Extending a lower bound as orbitals are added: one Se=O bond and one Se–O σ bond of selenium dioxide with its Se–O3 bond stretched to 2.45 Å

Selenium dioxide (O₂Se, SMILES O=[Se]=O, with its heavy atoms numbered from the left), with its Se–O3 bond stretched from 1.57 to 2.45 Å. Bond lengths in Å: O1–Se 1.57. We keep 6 electrons in 6 localized RHF/def2-SVP orbitals, and freeze the other 44. Filled in the mean field: 1 = σ(O1–Se), 2 = π(O1–Se), 3 = σ(Se–O3). Empty: 4 = π*(O1–Se), 5 = σ*(Se–O3), 6 = σ*(O1–Se).

Let a_p and b_p remove an up and a down electron from orbital p, and E_pq = a_p†a_q + b_p†b_q. Then H = Σ h_pq E_pq + ½ Σ (pq|rs) (E_pq E_rs − δ_qr E_ps) is defined by these rounded integrals, with h_pq = h_qp and (pq|rs) = (qp|rs) = (rs|pq). Any others are set to zero. That can drop small repulsion integrals, apart from their mean field, which we add to h. With that and the rounding, this H is only a model of the active space. Energies are in millihartree.
h11 = −3667, h22 = −2733, h33 = −2214, h44 = −2331, h55 = −1381, h66 = −2254, h13 = −109, h15 = 36, h16 = −262, h24 = −261, h35 = −256, h36 = 84, h56 = 61
(11|11) = 813, (11|22) = 566, (11|33) = 336, (11|44) = 467, (11|55) = 220, (11|66) = 572, (22|22) = 515, (22|33) = 300, (22|44) = 441, (22|55) = 205, (22|66) = 448, (33|33) = 460, (33|44) = 333, (33|55) = 354, (33|66) = 344, (44|44) = 427, (44|55) = 225, (44|66) = 413, (55|55) = 678, (55|66) = 229, (66|66) = 475
(12|12) = 62, (13|13) = 10, (14|14) = 19, (16|16) = 137, (23|23) = 9, (24|24) = 146, (26|26) = 26, (34|34) = 19, (35|35) = 82, (36|36) = 22, (45|45) = 4, (46|46) = 25, (56|56) = 6
(11|13) = 17, (11|15) = −17, (11|16) = 152, (11|24) = 128, (11|35) = 62, (11|36) = −23, (11|56) = −17, (22|13) = 10, (22|15) = −11, (22|16) = 93, (22|24) = 118, (22|35) = 50, (22|36) = −15, (22|56) = −11, (33|13) = 7, (33|15) = 5, (33|16) = −43, (33|24) = −53, (33|35) = 38, (33|36) = −11, (33|56) = −5, (44|13) = 5, (44|15) = −8, (44|16) = 46, (44|24) = 47, (44|35) = 54, (44|36) = −8, (44|56) = −6, (55|13) = −4, (55|15) = 17, (55|16) = −16, (55|24) = −23, (55|35) = −141, (66|13) = 8, (66|15) = −11, (66|16) = 71, (66|24) = 56, (66|35) = 58, (66|36) = −10, (66|56) = −8
(12|14) = 19, (12|23) = 5, (12|26) = 4, (12|34) = −6, (12|46) = 33, (13|35) = 5, (13|36) = −13, (13|56) = −6, (14|26) = 19, (14|46) = 6, (15|16) = −8, (15|24) = −7, (15|35) = −6, (15|36) = −5, (16|24) = 108, (16|35) = −11, (16|56) = −7, (23|25) = 4, (23|26) = −4, (23|34) = −13, (23|45) = −6, (24|35) = −12, (24|36) = −5, (24|56) = −7, (25|34) = −5, (26|34) = 4, (34|45) = 8, (34|46) = −4, (36|56) = 10

We have numbered the empty orbitals roughly in order of falling occupation, from a preliminary diagonalization of the whole active space. We begin with orbitals 1 to 4, dropping every term of H that has another, and then bring back the others one at a time. H, E₀, the operators and the sums over orbitals always refer to the orbitals kept so far.

E₀ is the lowest energy of this finite-basis H for 6 electrons with total spin 0. ⟨H⟩ is linear in the moments γ_pq = ⟨E_pq⟩ and Γ(pq|rs) = ⟨E_pq E_rs⟩ − δ_qr γ_ps, the spin-free one- and two-electron reduced density matrices (RDMs). As H is real, we can take the state to be real, with γ_pq = γ_qp and Γ(pq|rs) = Γ(rs|pq) = Γ(qp|sr). Minimizing ⟨H⟩ over all values of the moments that meet a chosen set of necessary conditions is a semidefinite program, and gives a lower bound (the variational 2-RDM method, or bootstrap).

Our operators are the excitations E_pq, the triplet excitations M_pq = √6 b_p†a_q, the singlet pairs S_pq = b_q a_p + b_p a_q, the triplet pairs T_pq = √6 a_q a_p, the hole pairs S† and T†, and c_p = √2 a_p and c†. The square roots only clear fractions. Averaging a state over all directions of its spin leaves γ and Γ unchanged, so we always do so, for trial states too. Then γ and Γ determine the averages of our operators' products. Normal ordering gives
⟨E_pq†E_rs⟩ = δ_pr γ_qs + Γ(qp|rs)
⟨M_pq†M_rs⟩ = 3δ_pr γ_qs − Γ(qp|rs) − 2Γ(qs|rp)
⟨S_pq†S_rs⟩ = Γ(pr|qs) + Γ(ps|qr)
⟨T_pq†T_rs⟩ = Γ(pr|qs) − Γ(ps|qr)
For holes, add 2δ_pq w_rs + 2δ_rs w_pq − δ_ps w_rq − δ_rq w_ps to each Γ(pq|rs), where w = δ − γ.

The N-representability conditions that we impose are:
- Sum rules, two for the number of electrons and one for the total spin: Σ γ_pp = 6, Σ_r Γ(pq|rr) = 5γ_pq and Σ_r Γ(pr|rq) = −γ_pq.
- Box bounds: 0 ≤ γ_pp ≤ 2, 0 ≤ Γ(pp|qq) ≤ 4, and any other γ is within ±1 and Γ within ±2.
- ⟨A†A⟩ ≥ 0 for each single operator A above.
- The square O†O has ⟨O†O⟩ ≥ 0 for every real combination O of the operators in a chosen basis, so that their moment matrix ⟨A†B⟩ is positive semidefinite. It has a block for each type of operator, and the constant 1 counts as type E. Complete blocks give the P (S, T), Q (S†, T†) and G (E, M) conditions. With only two holes, as at the start, Q alone would already be exact.

This H is small enough to diagonalize, so we do that first. To make a trial state, we take the main kets of the exact lowest state, and optimize and round their amplitudes. This trial state, which we don't normalize, gives an upper bound. In its kets, pq creates the singlet pair a_p†b_q† + a_q†b_p†, and pp creates a_p†b_p†.
ψ = 100|11 22 33⟩ − 27|11 33 44⟩ − 5|11 24 33⟩ − 3|11 22 44⟩
Its energy is U ≈ −10834.437, and its correlation energy, counted from its first ket, is 40. The orbitals hold 2.00, 1.86, 2.00 and 0.14 electrons. By the gap we mean U minus the lower bound, and by a gain or loss a rise or fall of the lower bound. We also solve with complete blocks beforehand, and use that bound and E₀ to judge our progress and decide when to stop.

We start with the operators that act only within orbitals {1, 3} or {2, 4}:
Complete blocks: c, c†
Block E: 1, E11, E13, E22, E24, E31, E33, E42, E44
Block M: M11, M13, M22, M24, M31, M33, M42, M44
Block S: all but S12, S14, S23 and S34
Block S†: all but S12†, S14†, S23† and S34†
Block T: T13, T24
Block T†: T13†, T24†
The bound is then −10834.511.

At each step we look for single operators or small groups that would rule out the current minimizer, and shortlist them, mainly by cheap estimates that use ψ. We try each candidate by solving again, and keep the one that raises the bound most per operator. Those that we show or work through are picked afterwards: the winner, and a sample that favours large gains and violations. Choices are made before rounding, and ties or very near ties are broken arbitrarily. Gains, losses and computed bounds follow from the rounded gaps, so a very small gain or loss shows as zero. Moments, matrix entries, weights and other diagnostics are each rounded from unrounded values, so they can disagree in the last digits, or show as zero when small. Numbers are computed in floating point unless they are called proved. Proved bounds are rounded outwards, and the windows between them come from the printed numbers, as do percentages. By the minimizer we mean the optimal moments, taken near their analytic centre if they aren't unique.

We add nothing here, and accept this gap against the 0.055 that complete blocks would leave. We try removing each operator in turn, and drop 18 that add little. We keep these, with a gap of 0.074:
Block E: 1, E13, E22, E24, E31, E33, E42, E44
Block M: M13, M22, M24, M31, M33, M42, M44
Block S†: all but S12†, S14†, S23† and S34†
Block T†: T13†, T24†

The sum-of-squares certificate for the conditions that we chose, rounded to rational numbers and verified in exact arithmetic, proves E₀ ≥ −10834.511.

With the trial state, we have proved −10834.511 ≤ E₀ ≤ −10834.436, a window of 0.075, or 0.19% of ψ's correlation energy. Our earlier diagonalization gave E₀ ≈ −10834.491, so the lower bound is off by 0.020 and the upper by 0.055.

Now bring back orbital 5, σ*(Se–O3). That can lower E₀, so the last lower bound need not hold.

As before, we first diagonalize H, solve with complete blocks, and make a trial state:
ψ = 200|11 22 33⟩ − 55|11 33 44⟩ − 19|11 22 55⟩ − 10|11 22 35⟩ − 10|11 24 33⟩ − 5|11 22 44⟩ − 5|11 23 45⟩ + 5|11 44 55⟩ + 3|11 35 44⟩ + 2|11 24 55⟩ − 2|13 22 55⟩
Its energy is U ≈ −10843.199, and its correlation energy, counted from its first ket, is 49. The orbitals hold 2.00, 1.85, 1.97, 0.15 and 0.03 electrons.

With the basis that we have, the bound is −13169.

The dual solution is a certificate: it writes ⟨H⟩ as the bound plus nonnegative terms, such as weighted squares. A term's slack is its value in ψ, so the slacks add up to the gap and show where the bound, or ψ, falls short. In a tight certificate, an operator's square can therefore have a large weight only if the operator nearly annihilates ψ. A certificate's split into squares isn't unique, so squares that we quote in different places can come from different splits.

No operator in the basis acts on the new orbital yet. So for as long as box bounds account for over 30% of the gap, we try whole classes of operators that do, and keep the class that gains most per operator if it closes at least a fifth of the gap. The gap is 2326.
Terms with most slack, taking at most one from each block: 384(2 − Γ(35|55)) has 765; 271(2 − Γ(24|55)) has 544.
The off-diagonal moments that lower the minimizer's energy most, relative to ψ, are Γ(35|55) = 2 (0.01 in ψ; coefficient −282 in ⟨H⟩, counting every term with this moment), Γ(11|24) = −2 (−0.14 in ψ; coefficient 256 in ⟨H⟩), γ35 = 0.40 (−0.09 in ψ; coefficient −512 in ⟨H⟩) and Γ(11|35) = −2 (−0.18 in ψ; coefficient 124 in ⟨H⟩).
add | gain
E15, E25, E35, E45 | 415
E15, E25, E35, E45, E51, E52, E53, E54, E55 | 2148
E51, E52, E53, E54 | 294
M15, M25, M35, M45 | 938
M15, M25, M35, M45, M51, M52, M53, M54, M55 | 1817
M51, M52, M53, M54 | 411
S15, S25, S35, S45, S55 | 1017
S15†, S25†, S35†, S45†, S55† | 837
T15, T25, T35, T45 | 0
T15†, T25†, T35†, T45† | 22
We keep E15, E25, E35, E45, E51, E52, E53, E54 and E55.

The gap is 178.0.
Terms with most slack: 16(2 + Γ(34|54)) has 32; 12(2 − Γ(23|45)) has 24.
Off the diagonal, the energy is lowered most by Γ(34|54) = −2 (0.00 in ψ; coefficient 16 in ⟨H⟩), Γ(34|45) = −1.93 (0.00 in ψ; coefficient 16 in ⟨H⟩) and Γ(35|35) = −0.54 (−0.19 in ψ; coefficient 82 in ⟨H⟩).
add | gain
M15, M25, M35, M45 | 62.3
M15, M25, M35, M45, M51, M52, M53, M54, M55 | 78.2
M51, M52, M53, M54 | 27.1
S15, S25, S35, S45, S55 | 8.0
S15†, S25†, S35†, S45†, S55† | 102.9
T15, T25, T35, T45 | 0.0
T15†, T25†, T35†, T45† | 0.2
We keep S15†, S25†, S35†, S45† and S55†.

The gap is 75.1.
Off the diagonal, the energy is lowered most by Γ(34|45) = −1.91 (0.00 in ψ; coefficient 16 in ⟨H⟩), Γ(23|54) = 2 (0.03 in ψ; coefficient −12 in ⟨H⟩) and Γ(23|45) = 1.96 (0.00 in ψ; coefficient −12 in ⟨H⟩).
add | gain
M15, M25, M35, M45 | 55.7
M15, M25, M35, M45, M51, M52, M53, M54, M55 | 64.5
M51, M52, M53, M54 | 27.1
S15, S25, S35, S45, S55 | 3.2
T15, T25, T35, T45 | 0.0
T15†, T25†, T35†, T45† | 4.2
We keep M15, M25, M35 and M45.

In tables, O combines the new operators, and perhaps some already in the basis, so that its square has a negative average at the minimizer.

Steps 1 to 3, showing only what we keep:
step | gap | add | O | ⟨O†O⟩ | in ψ | gain
1 | 19.36 | M53 | M35 − 0.2 M53 + 0.1 M42 | −0.19 | 0.10 | 6.87
2 | 12.49 | E23 | E23 − E54 | −3.7 | 0.29 | 4.37
3 | 8.12 | S33, S55 | S55 + 0.1 S33 | −0.065 | 0.0010 | 3.56

If a square averages to −v at the minimizer, forcing it up to zero should raise the bound by about kv²/2, where k is its stiffness. A new operator often gains more than that, since it allows other squares too. One extra solve gives the stiffness of every square: 1/k = gᵀ(∇²Φ)⁻¹g, where g is the gradient of that average with respect to the independent moments, and Φ = −μ Σ log det is the interior-point solver's barrier, summed over the blocks and scalar inequalities, at the central path's point with μ = gap/200.

Step 4. The gap is 4.56. We try 37 candidates, and show 10.
Slack in each block or other part of the certificate, leaving out any that rounds to zero: single operators 0.05, E 2.34, M 0.53, S 0.20, S† 1.39, T† 0.05.
Terms with most slack: the square of S33† + 0.83 S35† + 0.28 S11† − 0.23 S13† + … with weight 28 has 1.3; the square of E35 − 0.72 E55 + 0.69 E22 − 0.81 + … with weight 93 has 1.0.
add | lowest eigenvector of the enlarged matrix | eigenvalue −v | eigenvector's square in ψ | k | kv²/2 | gain
E43 | 0.8 E45 − 0.5 E25 − 0.4 E23 + 0.1 E43 + … | −0.024 | 0.021 | 2700 | 0.78 | 0.80
M34 | 0.8 M45 − 0.6 M34 − 0.3 M25 | −0.075 | 0.045 | 14 | 0.04 | 0.06
M55 | 0.7 M24 + 0.6 M55 + 0.2 M35 + 0.2 M44 + … | −0.041 | 0.0075 | 730 | 0.61 | 0.89
S22, S35, S44 | 0.7 S44 + 0.6 S35 − 0.3 S55 + 0.2 S22 + … | −0.11 | 0.013 | 35 | 0.21 | 1.58
S35 | 0.7 S55 − 0.7 S35 + 0.04 S33 | −0.023 | 0.0005 | 2600 | 0.69 | 1.26
S12†, S14† | 0.7 S14† + 0.7 S12† + 0.05 S25† | −0.037 | 0.0004 | 840 | 0.57 | 0.94
S12†, S14†, S34† | 0.7 S12† + 0.7 S14† − 0.3 S34† + 0.1 S25† + … | −0.040 | 0.0034 | 680 | 0.54 | 0.99
S34† | 0.9 S34† − 0.4 S25† + … | −0.0037 | 0.025 | 630 | <0.01 | 0.00
T24, T35 | 0.7 T35 − 0.7 T24 | −0.19 | 0.002 | 6.5 | 0.12 | 0.08
T35† | 0.7 T24† − 0.7 T35† + … | −0.20 | 0.002 | 6.6 | 0.13 | 0.09
We keep S35, which takes a singlet pair from σ(Se–O3) and σ*(Se–O3). Since S35 takes an electron from the nearly empty σ*(Se–O3), it nearly annihilates ψ, and its square averages to only 0.011 there. The new certificate has S35 in the square of S55 − 0.96 S35 + 0.04 S33, with weight 72, and its cross terms with S35 supply all of the coefficient −282 of Γ(35|55) in ⟨H⟩.

Step 5. The gap is 3.30. We try 27 candidates, and show 7.
Terms with most slack: the square of E45 − 0.66 E25 − 0.44 E23 + 0.07 E54 + … with weight 27 has 0.9; the square of S33† + 0.84 S35† + 0.32 S11† − 0.23 S13† + … with weight 41 has 0.7.
add | eigenvector | −v | in ψ | k | kv²/2 | gain
E43 | 0.7 E45 − 0.5 E25 − 0.4 E23 + 0.1 E43 + … | −0.019 | 0.022 | 4200 | 0.76 | 0.71
M11 | 0.7 M11 − 0.7 M24 + 0.2 M42 − 0.06 M33 + … | −0.028 | 0.0022 | 1100 | 0.43 | 0.58
M34 | 0.7 M34 + 0.6 M25 − 0.4 M45 | −0.13 | 0.017 | 24 | 0.20 | 0.15
M55 | 0.7 M24 + 0.6 M55 − 0.2 M42 + 0.2 M22 + … | −0.021 | 0.0058 | 1900 | 0.42 | 0.58
S22, S44 | 0.7 S44 + 0.6 S35 − 0.4 S55 + 0.2 S22 + … | −0.10 | 0.004 | 43 | 0.22 | 0.32
S23†, S34† | 0.9 S23† − 0.4 S34† + 0.08 S25† − 0.07 S45† | −0.010 | 0.0063 | 1300 | 0.07 | 0.08
T35† | 0.7 T24† − 0.7 T35† | −0.25 | 0.002 | 6.9 | 0.22 | 0.10
We keep E43, which moves an electron from σ(Se–O3) to π*(O1–Se).

Step 6. The gap is 2.591. We try 28 candidates, and show 7.
(a) The minimizer has Γ(23|45) = 0.13 (0.00 in ψ; coefficient −12 in ⟨H⟩), γ22 = 1.85, γ55 = 0.03, Γ(23|32) = −1.82 and Γ(45|54) = 0.00. For O = E32 − E45,
⟨O†O⟩ = [γ22 + Γ(23|32)] + [γ55 + Γ(45|54)] − 2Γ(23|45) = 0.03 + 0.03 − 0.26 = −0.20, against 0.049 in ψ.
Adding E32 would give the enlarged matrix the lowest eigenvalue −0.11, whose eigenvector's square has stiffness 37, which suggests a gain of 0.22. It gains 0.204.
(b) The minimizer has Γ(25|43) = −0.14 (0.00 in ψ; coefficient −10 in ⟨H⟩) and Γ(23|45) = 0.13 (0.00 in ψ; coefficient −12 in ⟨H⟩). For A = T24† and B = T35†,
⟨A†A⟩ = 6 − 3γ22 − 3γ44 + Γ(22|44) − Γ(24|42) = 0
⟨A†B⟩ = Γ(23|45) − Γ(25|43) = 0.27, ⟨B†B⟩ = 6 − 3γ33 − 3γ55 + Γ(33|55) − Γ(35|53) = 0.02
So O = A − B has ⟨O†O⟩ = −0.52, against 0.003 in ψ.
Adding T35† would give eigenvalue −0.26 and stiffness 8.2, so we expect 0.28. It gains 0.085.
(c) The minimizer has Γ(23|45) = 0.131 (0.00 in ψ; coefficient −12 in ⟨H⟩), γ44 = 0.152, γ55 = 0.031, Γ(22|55) = 0.053, Γ(25|43) = −0.14, Γ(25|52) = −0.02, Γ(33|44) = 0.28 and Γ(34|43) = −0.14. For O = M25 + 0.9 M34,
⟨O†O⟩ = [3γ55 − 2Γ(22|55) − Γ(25|52)] + 0.81[3γ44 − 2Γ(33|44) − Γ(34|43)] − 1.8[2Γ(23|45) + Γ(25|43)] = 0.007 + 0.029 − 0.220 = −0.184, against 0.012 in ψ.
Adding M34 would give eigenvalue −0.15 and stiffness 30, so we expect 0.34. It gains 0.177.
Gains from other candidates: E34 → 0.387; M54 → 0.015; S24 → 0.039; T24 and T35 → 0.083.
We keep E34, which moves an electron from π*(O1–Se) to σ(Se–O3). Since E34 puts an electron into the nearly full σ(Se–O3), it nearly annihilates ψ, and its square averages to only 0.0040 there. The new certificate has E34 in the square of E34 + 0.63 E45 − 0.24 E23 + 0.1 E43 + …, with weight 11, and its cross terms with E34 supply 14 of the coefficient 16 of Γ(34|54) in ⟨H⟩.

With 25 operators added, the gap is 2.204. We stop here, and accept this gap against the 1.296 that complete blocks would leave. We try removing each operator in turn, and drop E31, E52, M25, M45, S15†, S25† and S45†, which add little. The gap is then 2.249.

The sum-of-squares certificate for the conditions that we chose, rounded to rational numbers and verified in exact arithmetic, proves E₀ ≥ −10845.448.

With the trial state, we have proved −10845.448 ≤ E₀ ≤ −10843.198, a window of 2.250, or 4.6% of ψ's correlation energy. Our earlier diagonalization gave E₀ ≈ −10843.365, so the lower bound is off by 2.083 and the upper by 0.167.

Now bring back orbital 6, σ*(O1–Se).

As before, we first diagonalize H, solve with complete blocks, and make a trial state:
ψ = 100|11 22 33⟩ − 24|11 33 44⟩ − 9|11 22 55⟩ − 6|22 33 66⟩ − 5|11 24 33⟩ − 4|11 22 35⟩ − 4|16 24 33⟩ − 2|11 22 44⟩ − 2|11 22 66⟩ − 2|11 23 45⟩ − 2|11 33 66⟩ + 2|11 44 55⟩ + 2|12 33 46⟩ + 2|33 44 66⟩ + |11 24 36⟩ + |11 35 44⟩ − |13 22 55⟩ − |16 33 44⟩
Its energy is U ≈ −10867.213, and its correlation energy, counted from its first ket, is 73. The orbitals hold 1.98, 1.88, 1.98, 0.12, 0.02 and 0.02 electrons.

With the basis that we have, the bound is −15201.

The gap is 4334.
Slack by part: box bounds 4305, single operators 14, E 7, M 4, S† 4.
Terms with most slack: 216(2 + Γ(16|42)) has 444; 216(2 + Γ(16|24)) has 392.
Off the diagonal, the energy is lowered most by Γ(11|16) = −2 (0.01 in ψ; coefficient 304 in ⟨H⟩), Γ(11|24) = −2 (−0.14 in ψ; coefficient 256 in ⟨H⟩), Γ(16|42) = −2 (0.05 in ψ; coefficient 216 in ⟨H⟩) and Γ(16|24) = −2 (−0.18 in ψ; coefficient 216 in ⟨H⟩).
add | gain
E16, E26, E36, E46, E56 | 2602
E16, E26, E36, E46, E56, E61, E62, E63, E64, E65, E66 | 3831
E61, E62, E63, E64, E65 | 2104
M16, M26, M36, M46, M56 | 1250
M16, M26, M36, M46, M56, M61, M62, M63, M64, M65, M66 | 2748
M61, M62, M63, M64, M65 | 1310
S16, S26, S36, S46, S56, S66 | 517
S16†, S26†, S36†, S46†, S56†, S66† | 1600
T16, T26, T36, T46, T56 | 0
T16†, T26†, T36†, T46†, T56† | 70
We keep E16, E26, E36, E46 and E56.

The gap is 1732.
Slack by part: box bounds 1659, single operators 3, E 62, M 3, S 1, S† 4.
Terms with most slack: 162(2 − Γ(16|66)) has 324; 137(2 + Γ(16|16)) has 258; 103(2 − Γ(24|66)) has 205.
Off the diagonal, the energy is lowered most by Γ(11|16) = −2 (0.01 in ψ; coefficient 304 in ⟨H⟩), Γ(11|24) = −2 (−0.14 in ψ; coefficient 256 in ⟨H⟩) and Γ(16|16) = −2 (−0.12 in ψ; coefficient 137 in ⟨H⟩).
add | gain
E61, E62, E63, E64, E65 | 617
E61, E62, E63, E64, E65, E66 | 1229
M16, M26, M36, M46, M56 | 620
M16, M26, M36, M46, M56, M61, M62, M63, M64, M65, M66 | 1411
M61, M62, M63, M64, M65 | 279
S16, S26, S36, S46, S56, S66 | 722
S16†, S26†, S36†, S46†, S56†, S66† | 1205
T16, T26, T36, T46, T56 | 204
T16†, T26†, T36†, T46†, T56† | 105
We keep E61, E62, E63, E64, E65 and E66.

The gap is 503.
Slack by part: box bounds 462, single operators 4, E 32, M 1, S 1, S† 3.
Terms with most slack: 66(2 + Γ(12|64)) has 132; 66(2 + Γ(12|46)) has 129.
Off the diagonal, the energy is lowered most by Γ(12|64) = −2 (0.00 in ψ; coefficient 66 in ⟨H⟩), Γ(12|46) = −2 (−0.04 in ψ; coefficient 66 in ⟨H⟩) and Γ(14|26) = −2 (0.04 in ψ; coefficient 38 in ⟨H⟩).
add | gain
M16, M26, M36, M46, M56 | 218
M16, M26, M36, M46, M56, M61, M62, M63, M64, M65, M66 | 227
M61, M62, M63, M64, M65 | 63
S16, S26, S36, S46, S56, S66 | 2
S16†, S26†, S36†, S46†, S56†, S66† | 209
T16, T26, T36, T46, T56 | 0
T16†, T26†, T36†, T46†, T56† | 9
We keep M16, M26, M36, M46 and M56.

The gap is 285.2.
Terms with most slack: 66(2 + Γ(12|64)) has 132; 38(2 + Γ(14|62)) has 76.
Off the diagonal, the energy is lowered most by Γ(12|64) = −2 (0.00 in ψ; coefficient 66 in ⟨H⟩), Γ(14|62) = −2 (0.00 in ψ; coefficient 38 in ⟨H⟩) and Γ(14|64) = −2 (0.00 in ψ; coefficient 12 in ⟨H⟩).
add | gain
M61, M62, M63, M64, M65 | 8.1
M61, M62, M63, M64, M65, M66 | 9.6
S16, S26, S36, S46, S56, S66 | 1.7
S16†, S26†, S36†, S46†, S56†, S66† | 201.1
T16, T26, T36, T46, T56 | 0.0
T16†, T26†, T36†, T46†, T56† | 3.9
We keep S16†, S26†, S36†, S46†, S56† and S66†.

The gap is 84.1.
Slack by part: box bounds 56, single operators 2, E 10, M 9, S† 7.
add | gain
M61, M62, M63, M64, M65 | 5.6
M61, M62, M63, M64, M65, M66 | 6.0
S16, S26, S36, S46, S56, S66 | 0.7
T16, T26, T36, T46, T56 | 0.1
T16†, T26†, T36†, T46†, T56† | 57.8
We keep T16†, T26†, T36†, T46† and T56†.

Steps 1 to 3, showing only what we keep:
step | gap | add | O | ⟨O†O⟩ | in ψ | gain
1 | 26.28 | E12 | E12 + 0.6 E64 | −0.068 | 0.011 | 7.59
2 | 18.69 | M61 | M16 − 0.1 M61 − 0.05 M42 | −0.049 | 0.015 | 3.94
3 | 14.75 | M55 | M55 + 0.7 M44 + 0.2 M24 + 0.1 M53 | −0.032 | 0.035 | 1.76

Step 4. The gap is 12.99. We try 30 candidates, and show 8.
Slack by part: single operators 0.7, E 7.4, M 1.5, S 0.4, S† 2.3, T† 0.7.
Terms with most slack: the square of E16 − 0.9 E33 − 0.84 E55 + 2.43 + … with weight 185 has 2.2; the square of S33† + 0.56 S22† + 0.51 S11† + 0.36 S16† + … with weight 35 has 1.6.
Off the diagonal, the energy is lowered most by Γ(11|35) = −0.20 (−0.14 in ψ; coefficient 124 in ⟨H⟩), Γ(16|24) = −0.214 (−0.185 in ψ; coefficient 216 in ⟨H⟩) and γ36 = −0.031 (−0.002 in ψ; coefficient 168 in ⟨H⟩).
add | eigenvector | −v | in ψ | k | kv²/2 | gain
E21 | 0.8 E46 + 0.3 E21 − 0.3 E34 − 0.2 E12 + … | −0.020 | 0.0052 | 680 | 0.14 | 0.61
M14 | 0.7 M46 − 0.7 M14 + 0.2 M26 | −0.075 | 0.025 | 23 | 0.06 | 0.09
M34 | 0.9 M46 + 0.4 M34 + 0.2 M26 | −0.028 | 0.027 | 58 | 0.02 | 0.03
M41 | 0.9 M46 + 0.4 M26 − 0.04 M41 | −0.0045 | 0.026 | 1000 | 0.01 | 0.04
S13 | S55 + 0.1 S33 − 0.1 S13 + 0.07 S35 | −0.020 | 0.015 | 2000 | 0.40 | 1.00
S12† | S12† + 0.1 S46† + 0.04 S26† | −0.015 | 0.0019 | 3900 | 0.44 | 0.78
T14, T26, T34 | T26 + 0.3 T14 − 0.1 T34 | −0.020 | 0.016 | 1200 | 0.24 | 0.33
T12† | T12† − 0.04 T46† + … | −0.010 | 0.0023 | 14000 | 0.70 | 0.54
We keep S13, which takes a singlet pair from σ(O1–Se) and σ(Se–O3). The new certificate has S13 in the square of S55 − 0.51 S35 + 0.08 S33 − 0.03 S13, with weight 156, and its cross terms with S13 supply 4.8 of the coefficient 10 of Γ(15|33) in ⟨H⟩.

Step 5. The gap is 11.99. We try 30 candidates, and show 9.
(a) The minimizer has Γ(46|64) = −0.014 (0.000 in ψ; coefficient 25 in ⟨H⟩), Γ(34|64) = 0.016 (0.000 in ψ; coefficient −8 in ⟨H⟩), Γ(12|46) = −0.060 (−0.044 in ψ; coefficient 66 in ⟨H⟩), γ11 = 1.98, γ44 = 0.15, γ66 = 0.026, Γ(12|21) = −1.83, Γ(12|34) = 0.002 and Γ(34|43) = −0.12. For O = E46 + 0.4 E21 − 0.4 E34,
⟨O†O⟩ = [γ66 + Γ(46|64)] + 0.16[γ11 + Γ(12|21)] + 0.16[γ44 + Γ(34|43)] + 0.8Γ(12|46) − 0.8Γ(34|64) − 0.32Γ(12|34) = 0.012 + 0.024 + 0.005 − 0.048 − 0.013 − 0.001 = −0.021, against 0.0053 in ψ.
Adding E21 would give eigenvalue −0.021 and stiffness 910, so we expect 0.20. It gains 0.74.
(b) The minimizer has Γ(36|36) = −0.112 (−0.04 in ψ; coefficient 22 in ⟨H⟩), Γ(56|56) = −0.008 (0.003 in ψ; coefficient 6 in ⟨H⟩), Γ(35|35) = −0.203 (−0.173 in ψ; coefficient 82 in ⟨H⟩), Γ(33|33) = 1.95, Γ(55|55) = 0.022 and Γ(66|66) = 0.014. For O = S55 + 0.9 S66 + 0.2 S33,
⟨O†O⟩ = 2Γ(55|55) + 1.62Γ(66|66) + 0.08Γ(33|33) + 3.6Γ(56|56) + 0.8Γ(35|35) + 0.72Γ(36|36) = 0.044 + 0.023 + 0.156 − 0.029 − 0.162 − 0.081 = −0.049, against 0.051 in ψ.
Adding S66 would give eigenvalue −0.032 and stiffness 200, so we expect 0.10. It gains 0.13.
(c) The minimizer has Γ(11|22) = 3.67 (3.73 in ψ). For A = S12† and B = S46†,
⟨A†A⟩ = 2 − γ11 − γ22 + Γ(11|22) + Γ(12|21) = 0.009
⟨A†B⟩ = Γ(14|26) + Γ(16|24) = −0.193, ⟨B†B⟩ = 2 − γ44 − γ66 + Γ(44|66) + Γ(46|64) = 1.86
So O = A + 0.1B has ⟨O†O⟩ = −0.011, against 0.0016 in ψ.
Adding S12† would give eigenvalue −0.011 and stiffness 3800, so we expect 0.23. It gains 0.48.
Gains from other candidates: E31 → 0.67; M14 → 0.07; M25 → 0.02; M45 → 0.04; S12†, S23† and S34† → 0.68; T12† → 0.54.
We keep E21, which moves an electron from σ(O1–Se) to π(O1–Se). The new certificate has E21 in the square of E46 + 0.42 E21 − 0.33 E26 − 0.14 E12 + …, with weight 58, and its cross terms with E21 supply 48 of the coefficient 66 of Γ(12|46) in ⟨H⟩.

Step 6. The gap is 11.25. We try 29 candidates, and show 8.
add | eigenvector | −v | in ψ | k | kv²/2 | gain
M14 | 0.7 M46 − 0.7 M14 + 0.2 M26 | −0.070 | 0.025 | 25 | 0.06 | 0.08
M14, M32, M34 | 0.7 M14 − 0.5 M46 + 0.3 M32 + 0.3 M34 + … | −0.11 | 0.023 | 36 | 0.22 | 0.29
M45 | 0.9 M46 + 0.4 M45 + 0.1 M26 | −0.016 | 0.037 | 98 | 0.01 | 0.02
S66 | 0.7 S55 + 0.7 S66 + 0.1 S33 − 0.04 S35 + … | −0.031 | 0.012 | 240 | 0.12 | 0.14
S12† | S12† + 0.09 S46† + 0.04 S26† | −0.016 | 0.0010 | 5000 | 0.64 | 0.71
S12†, S23† | 0.9 S12† + 0.4 S23† + 0.08 S46† + … | −0.030 | 0.0021 | 670 | 0.30 | 0.78
S12†, S34† | 0.8 S12† − 0.6 S34† + 0.08 S46† − 0.05 S26† | −0.039 | 0.0079 | 380 | 0.29 | 0.84
T12† | T12† − 0.04 T46† + … | −0.011 | 0.0023 | 13000 | 0.79 | 0.49
We keep S12†, which puts a singlet pair into σ(O1–Se) and π(O1–Se). To see why S12† and S46† go together, note that S12†|16 24 33⟩ = S46†|11 22 33⟩ and S12†|12 33 46⟩ = −2 S46†|11 22 33⟩. In ψ, |16 24 33⟩, |12 33 46⟩ and |11 22 33⟩ have amplitudes −4, 2 and 100, so they cancel in S12† + 0.08 S46†. Its square averages to 0.00084 in ψ, against 0.013 for S12† alone. The new certificate has S12† in the square of S12† + 0.09 S46† + 0.06 S26†, with weight 73, and its cross terms with S12† supply 14 of the coefficient 38 of Γ(14|26) in ⟨H⟩.

With 33 operators added, the gap is 10.54. We stop here, and accept this gap against the 5.98 that complete blocks would leave. We try removing each operator in turn, and drop 10 that add little. We keep these, with a gap of 10.96:
Block E: all but E11, E14, E31, E32, E41 and E52
Block M: M13, M15, M16, M22, M24, M33, M35, M42, M44, M53, M55, M61
Block S: S13, S33, S35, S55
Block S†: all but S14†, S15†, S23†, S25†, S26†, S34†, S45† and S56†
Block T†: T13†, T16†, T24†, T36†

The sum-of-squares certificate for the conditions that we chose, rounded to rational numbers and verified in exact arithmetic, proves E₀ ≥ −10878.18. These are some of its main squares:
weight | operator | slack
429 | E16 − 0.33 E33 − 0.28 E55 + 0.83 + … | 1.2
170 | E55 + 0.96 E33 + 0.71 E44 − 3.16 + … | 0.8
93 | E24 − 0.35 E66 + 0.24 E42 + 0.18 + … | 0.9
33 | E22 + 0.96 E44 − 0.29 E36 − 1.96 + … | 0.2
28 | S22† + 0.58 S24† + 0.33 S16† + 0.22 S44† + … | 0.4
The sum E33 + E55 counts the electrons in σ(Se–O3) and σ*(Se–O3) together, and that number fluctuates much less than its parts: its variance is 0.0035 in ψ, against 0.039 for E33 alone.

With the trial state, we have proved −10878.18 ≤ E₀ ≤ −10867.21, a window of 10.97, or 15% of ψ's correlation energy. Our earlier diagonalization gave E₀ ≈ −10868.73, so the lower bound is off by 9.45 and the upper by 1.52.

Here is a summary, with the gaps that complete blocks would leave, alone and with the T1 and T2 conditions (⟨O†O + OO†⟩ ≥ 0 for every cubic O):
orbitals | operators kept | gap | with P, Q and G | with T1 and T2 too
4 | 23 | 0.074 | 0.055 | 0.055
5 | 41 | 2.249 | 1.296 | 0.167
6 | 64 | 10.96 | 5.98 | 1.616